Choosing moments to bound the energy of a nine-site piece of the triangular lattice in the Hubbard model

The sites, with one orbital each, lie on a triangular grid:

 1   2   3       4   5
   6       7   8   9

The 11 nearest-neighbour bonds are 1–2–3, 4–5, 7–8–9, 1–6, 2–6, 3–7, 4–8, 4–9 and 5–9. The Hamiltonian is H = −t Σ hᵢⱼ + U Σ nᵢ↑nᵢ↓, where hᵢⱼ = Σσ (c†ᵢσ cⱼσ + h.c.) hops along a bond. Here t = −1 and U = 4, so energies are in units of |t|.

E₀ is the lowest energy of this finite lattice model with seven electrons. Which of eight families of constraints raise a lower bound on it most cheaply?

Bounds are rounded outwards (lower ones down, upper ones up). Unless stated otherwise, gaps and percentages come from the printed numbers.

The one-electron levels are −1.952, −1.515, −1 (twice), −0.720, 0.135, 1.180, 2.209 and 2.662, so seven free electrons leave an open shell, with three in the two orbitals at −1, at a total of −9.93. With the interaction, the best determinant found gives E₀ ≤ −6.2695, and a Lanczos vector of spin 3/2 over 10,584 determinants gives E₀ ≤ −6.9718. Their difference, 0.7023, serves as the correlation energy.

A ground state chosen with total Sᶻ = ½ makes the matrix ⟨A†B⟩ positive semidefinite for A, B in any list of operators, and has ⟨A†(Σnᵢ − 7)⟩ = ⟨A†(Sᶻ − ½)⟩ = 0, so the least ⟨H⟩ under these conditions is a lower bound. The first list has 1, cᵢσ, nᵢ, nᵢ↑nᵢ↓, cᵢ↑cᵢ↓, the spins Sᵢ and their adjoints. Averaging over the four permutations of the sites that preserve H leaves 314 unknown moments, and the bound is −9.9341, which up to rounding is no better than dropping the interaction. No state has the optimal moments found. They make site 1 empty, single and double with probabilities p₀ = 0.040, p₁ = 0.960 and p₂ = 0.000, for which Cauchy–Schwarz limits √(⟨h₁₂⟩² + ⟨h₁₆⟩²) to √(8p₁)(√p₀ + √p₂) = 0.55, yet they have √(0.656² + 1.415²) = 1.56.

At site 2 the equations of motion are
  [c₂↑, H] = c₁↑ + c₃↑ + c₆↑ + 4n₂↓c₂↑,
  [n₂↓c₂↑, H] = 4n₂↓c₂↑ + (n₂↓c₁↑ − S⁻₂c₁↓ + c†₁↓c₂↑c₂↓) + (n₂↓c₃↑ − S⁻₂c₃↓ + c†₃↓c₂↑c₂↓) + (n₂↓c₆↑ − S⁻₂c₆↓ + c†₆↓c₂↑c₂↓).
They suggest some of these eight candidates, each taken together with adjoints, spin-rotated images and i ↔ j:
- Hubbard operators: nᵢ↓cᵢ↑ on the 9 sites
- bond hops: c†ᵢσ cⱼσ′ on the 11 bonds
- spin-dressed electrons: Sᶻᵢcⱼ↑ + S⁻ᵢcⱼ↓ on the 11 bonds
- charge-dressed electrons: nᵢcⱼ↑ on the 11 bonds
- electron triples: cᵢ↑cᵢ↓cⱼ↑ on the 11 bonds
- exchange operators: Sᵢ·Sⱼ on the 11 bonds
- distant spin dressings: Sᶻᵢcₖ↑ + S⁻ᵢcₖ↓ on the 7 pairs i, k two bonds apart
- three-site density matrices: ρ ⪰ 0 on the 11 connected triples

Each round tries every candidate left. The table gives the share of the remaining gap that it closes, and in brackets the moments that it adds. Of those that close at least 2% and a third of the round's largest share, the best per added moment is kept. A row ends when its family is kept, and too large means over 3500 moments. Nothing tried in round 6 reaches 2%, so we stop there. Figures for sets whose bounds aren't printed use unrounded values.

candidate | round 1 | round 2 | round 3 | round 4 | round 5 | round 6
Hubbard operators | 57% (134)
bond hops | 66% (612) | 35% (584) | 2% (512) | 4% (410) | 5% (378) | too large
spin-dressed electrons | 0% (410) | 71% (513)
charge-dressed electrons | 11% (389) | 38% (483) | 21% (742) | 19% (573) | 20% (765)
electron triples | 0% (291) | 0% (259) | 0.2% (237) | 0.4% (126) | 1% (126) | 0.1% (126)
exchange operators | 0% (161) | 0% (161) | <0.1% (149) | 0.2% (108) | 0.2% (104) | <0.1% (104)
distant spin dressings | 0% (235) | 11% (313) | 16% (573) | 17% (503)
three-site density matrices | 70% (1187) | 63% (1113) | 31% (922)

round | added | moments | largest block | seconds for the kept set | E₀ ≥ | gap/correlation energy
1 | Hubbard operators | 448 | 20 | 0.2 | −8.2470 | 182%
2 | spin-dressed electrons | 961 | 28 | 0.6 | −7.3471 | 53%
3 | three-site density matrices | 1883 | 28 | 4.2 | −7.2304 | 37%
4 | distant spin dressings | 2386 | 38 | 8.0 | −7.1877 | 31%
5 | charge-dressed electrons | 3151 | 52 | 13 | −7.1450 | 25%

The spin-dressed electrons work together with the Hubbard operators: they raise the bound by under 0.001 in round 1, but by 0.8999 in round 2. Once the Hubbard operators are in, the gain from bond hops falls from 1.957 to 0.451. Leaving one family out of the final set multiplies its gap by 2.3 (Hubbard operators), 1.89 (spin-dressed electrons), 1.42 (three-site density matrices), 1.20 (distant spin dressings) and 1.25 (charge-dressed electrons).

Here are some uncertified moments of the optima found, beside the symmetry-averaged trial state's. Spin correlations are left out where the energy needn't fix them yet.

moment | round 1 | round 2 | round 5 | trial state
⟨n₁⟩ | 0.791 | 0.763 | 0.744 | 0.731
⟨n₂⟩ | 0.775 | 0.793 | 0.802 | 0.812
⟨n₃⟩ | 0.723 | 0.755 | 0.774 | 0.784
⟨n₄⟩ | 0.821 | 0.801 | 0.797 | 0.794
⟨n₅⟩ | 0.814 | 0.783 | 0.777 | 0.748
⟨n₁↑n₁↓⟩ | 0.007 | 0.015 | 0.012 | 0.009
⟨n₂↑n₂↓⟩ | 0.021 | 0.059 | 0.071 | 0.081
⟨n₃↑n₃↓⟩ | 0.026 | 0.046 | 0.051 | 0.056
⟨n₄↑n₄↓⟩ | 0.010 | 0.032 | 0.033 | 0.036
⟨n₅↑n₅↓⟩ | 0.018 | 0.026 | 0.028 | 0.030
⟨h₁₂⟩ | −0.677 | −0.708 | −0.745 | −0.768
⟨h₁₆⟩ | −0.932 | −0.696 | −0.579 | −0.537
⟨h₂₃⟩ | −1.031 | −1.093 | −1.090 | −1.089
⟨h₃₇⟩ | −1.002 | −1.002 | −0.978 | −0.955
⟨h₄₅⟩ | −0.814 | −0.776 | −0.751 | −0.766
⟨S₁·S₂⟩ | – | −0.069 | −0.042 | −0.048
⟨S₁·S₆⟩ | – | −0.036 | 0.069 | 0.108
⟨S₂·S₃⟩ | – | −0.247 | −0.232 | −0.233
⟨S₃·S₇⟩ | – | −0.219 | −0.208 | −0.212

The mean occupations per one-electron orbital, each rounded on its own, are:

level | round 1 | round 2 | round 5 | trial state
−1.952 | 1.783 | 1.851 | 1.823 | 1.829
−1.515 | 1.586 | 1.737 | 1.746 | 1.768
−1.000 | 1.169 | 1.064 | 1.019 | 1.000
−0.720 | 0.973 | 0.901 | 1.007 | 0.986
0.135 | 0.303 | 0.189 | 0.168 | 0.180
1.180 | 0.014 | 0.083 | 0.087 | 0.111
2.209 | 0.002 | 0.060 | 0.066 | 0.064
2.662 | 0.002 | 0.051 | 0.063 | 0.062

With the multipliers checked in interval arithmetic, the families kept give −7.1450 ≤ E₀ ≤ −6.9718. For other values of U, here is the bracket with the first list and Hubbard operators, and the share of it that one more family closes.

U | −8 | −2 | 1 | 2 | 8 | 16
E₀ ≤ | −28.551 | −13.444 | −8.737 | −7.979 | −6.012 | −5.410
E₀ ≥ | −30.158 | −14.145 | −9.140 | −8.711 | −7.897 | −7.679
bond hops | 22% | 43% | 39% | 37% | 33% | 31%
spin-dressed electrons | 22% | 33% | 66% | 69% | 72% | 74%
charge-dressed electrons | 44% | 51% | 32% | 33% | 48% | 58%
electron triples | 0% | 0% | 0% | 0% | 0% | 0%
exchange operators | 0% | 0% | 0% | 0% | 0% | 0%
distant spin dressings | 4% | 3% | 9% | 9% | 10% | 7%
three-site density matrices | 73% | 61% | 62% | 60% | 71% | 80%